⁴⁹Cr in the f7/2–p3/2 shell model with pairing and quadrupole forces

⁴⁹Cr is modelled as four protons and five neutrons outside an inert ⁴⁰Ca core, in the finite basis of the orbits 0f7/2 and 1p3/2 at ε = 0 and 2.1 MeV. They interact only through isovector pairing of time-reversed states, with G = 0.4 MeV (so that a J = 0 pair in one orbit gains (j + ½)G), and the force −0.06 MeV·(r₁r₂/b²)² P₂(cos θ₁₂) between distinct nucleons, for oscillator orbitals of length b. Bound the ground-state energy E, the lowest of 31,051 levels.

Bounds are rounded outwards (lower ones down, upper ones up). Gaps come from the printed numbers.

Diagonal elements of the interaction V, in MeV:
f7/2–f7/2, J = 0…7: −1.89, −0.23, −0.14, −0.01, 0.10, 0.15, 0.10, −0.14
f7/2–p3/2, J = 2…5: −0.17, 0.03, 0.24, −0.30 (T = 0) and −0.18, 0.09, 0.06, 0.14 (T = 1)
p3/2–p3/2, J = 0…3: −1.04, −0.05, 0.15, −0.05
Between J = 0 pairs in f7/2, p3/2, V ≈ [−1.89, −1.44; −1.44, −1.04].

Average over all determinants of protons (f7/2)⁴, neutrons (f7/2)⁵. Pair counts times means of the unrounded V, isospin 0 then 1, are 11.25·(−0.032) + 24.75·(−0.016) for f7/2–f7/2. With Σε = 0, this centroid gives E ≤ −0.75.

H is the sum over 36 pairs of V + (ε₁ + ε₂)/8, whose lowest eigenvalues, with their (J, T), are at least −2.796 (0, 1), −0.325 (1, 0), −0.247 (2, 1) and −0.208 (5, 0). So E ≥ 36·(−2.796) ≥ −100.66. By Sasaki's bound one pair state holds at most (9 − 1)/2 = 4 pairs, so filling the multiplets gives E ≥ 12·(−2.796) + 12·(−0.325) + 12·(−0.247) ≥ −40.42.

Minimizing ⟨H⟩ over two-body density matrices that obey necessary conditions gives a lower bound. Coupled to good angular momentum, the matrix has 30 entries, with ⟨T²⟩ ≥ 3/4. D, Q and G require ⟨O†O⟩ ≥ 0 for O = aa, a†a† and a†a, and T1 and T2 require ⟨O†O + OO†⟩ ≥ 0 for a†a†a† and a†a†a, in blocks labelled by the rank and isospin of O. Where a row's optimum clearly violates a block not yet imposed, one is named.
conditions | blocks, largest size | E ≥ | gap | violated eigenvalue | time
D | 12, 3 | −100.65 | 1568% | G(1, 0): −2.8 | 20 ms
DQ | 24, 3 | −100.65 | 1568% | G(1, 0): −2.8 | 30 ms
DG | 28, 4 | −11.99 | 88% | T2(5/2, 1/2): −0.18 | 40 ms
DQG | 40, 4 | −11.99 | 88% | T2(5/2, 1/2): −0.18 | 40 ms
+T1 | 58, 12 | −11.35 | 77% | T2(7/2, 1/2): −0.13 | 90 ms
+T2 | 79, 34 | −8.90 | 36% | – | 0.3 s
From above, Hartree–Fock (0.1 s) gives −3.76 and diagonalization (31,051 states, 2 s) gives −6.74. So −8.90 ≤ E ≤ −6.74 MeV, with the lower bound from the +T2 row, whose own certificate isn't printed. Gaps to that upper bound are shares of 5.99 MeV, the trial state's gain below the centroid.

In the trial state, the DQG certificate's squares make up its gap of 5.25 MeV (G 67%, D 33%). Of its 16 G blocks, these matter most. Listed, from unrounded values, are the lowest eigenvalue at the DQ optimum, the MeV lost if the block is dropped, its squares' value in the trial state, and the main transitions in its leading square.
block | eigenvalue | loss | value | transitions
(3, 0) | −2.82 | 2.5 | 0.49 | 55% p3/2→f7/2, 31% f7/2→f7/2, 13% f7/2→p3/2
(5, 0) | −2.82 | 2.1 | 0.59 | 46% p3/2→f7/2, 38% f7/2→f7/2, 16% f7/2→p3/2
(1, 0) | −2.82 | 1.4 | 0.26 | 67% f7/2→f7/2, 33% p3/2→p3/2
(4, 0) | −2.51 | 0.36 | 0.13 | 84% p3/2→f7/2, 14% f7/2→p3/2
(7, 0) | −2.82 | 0.31 | 0.43 | 100% f7/2→f7/2
(2, 0) | −2.51 | 0.24 | 0.16 | 70% p3/2→f7/2, 26% f7/2→p3/2
(1, 1) | −0.67 | 0.20 | 0.41 | 52% f7/2→f7/2, 48% p3/2→p3/2
(2, 1) | −0.60 | 0.056 | 0.56 | 60% p3/2→f7/2, 22% f7/2→f7/2, 17% p3/2→p3/2

The orbits' occupations (uncertified), and the number of pairs in the fullest J = 0 isotriplet, with I the total spin:
optimum | f7/2 | p3/2 | pairs | ⟨I²⟩
DQ | 6.44 | 2.56 | 36.00 | −777.0
DQG | 7.51 | 1.49 | 3.74 | 0.0
+T1 | 7.72 | 1.28 | 3.70 | 0.0
+T2 | 8.09 | 0.91 | 3.40 | 2.1
Hartree–Fock | 8.52 | 0.48 | 1.34 | 28.7
diagonalization | 8.36 | 0.64 | 2.91 | 15.8

The lowest level of each of these spins, with the same H, has these two lower bounds and upper bound:
I | DQG | +T2 | E ≤
1/2 | −11.98 | −8.85 | −3.98
3/2 | −11.94 | −8.88 | −5.51
5/2 | −11.87 | −8.77 | −5.79
7/2 | −11.76 | −8.59 | −6.74
9/2 | −11.63 | −8.33 | −5.19
11/2 | −11.44 | −8.01 | −5.09
13/2 | −11.21 | −7.61 | −4.03
These figures can't order I = 1/2, 3/2, 5/2, 9/2, 11/2 or 13/2 against I = 7/2.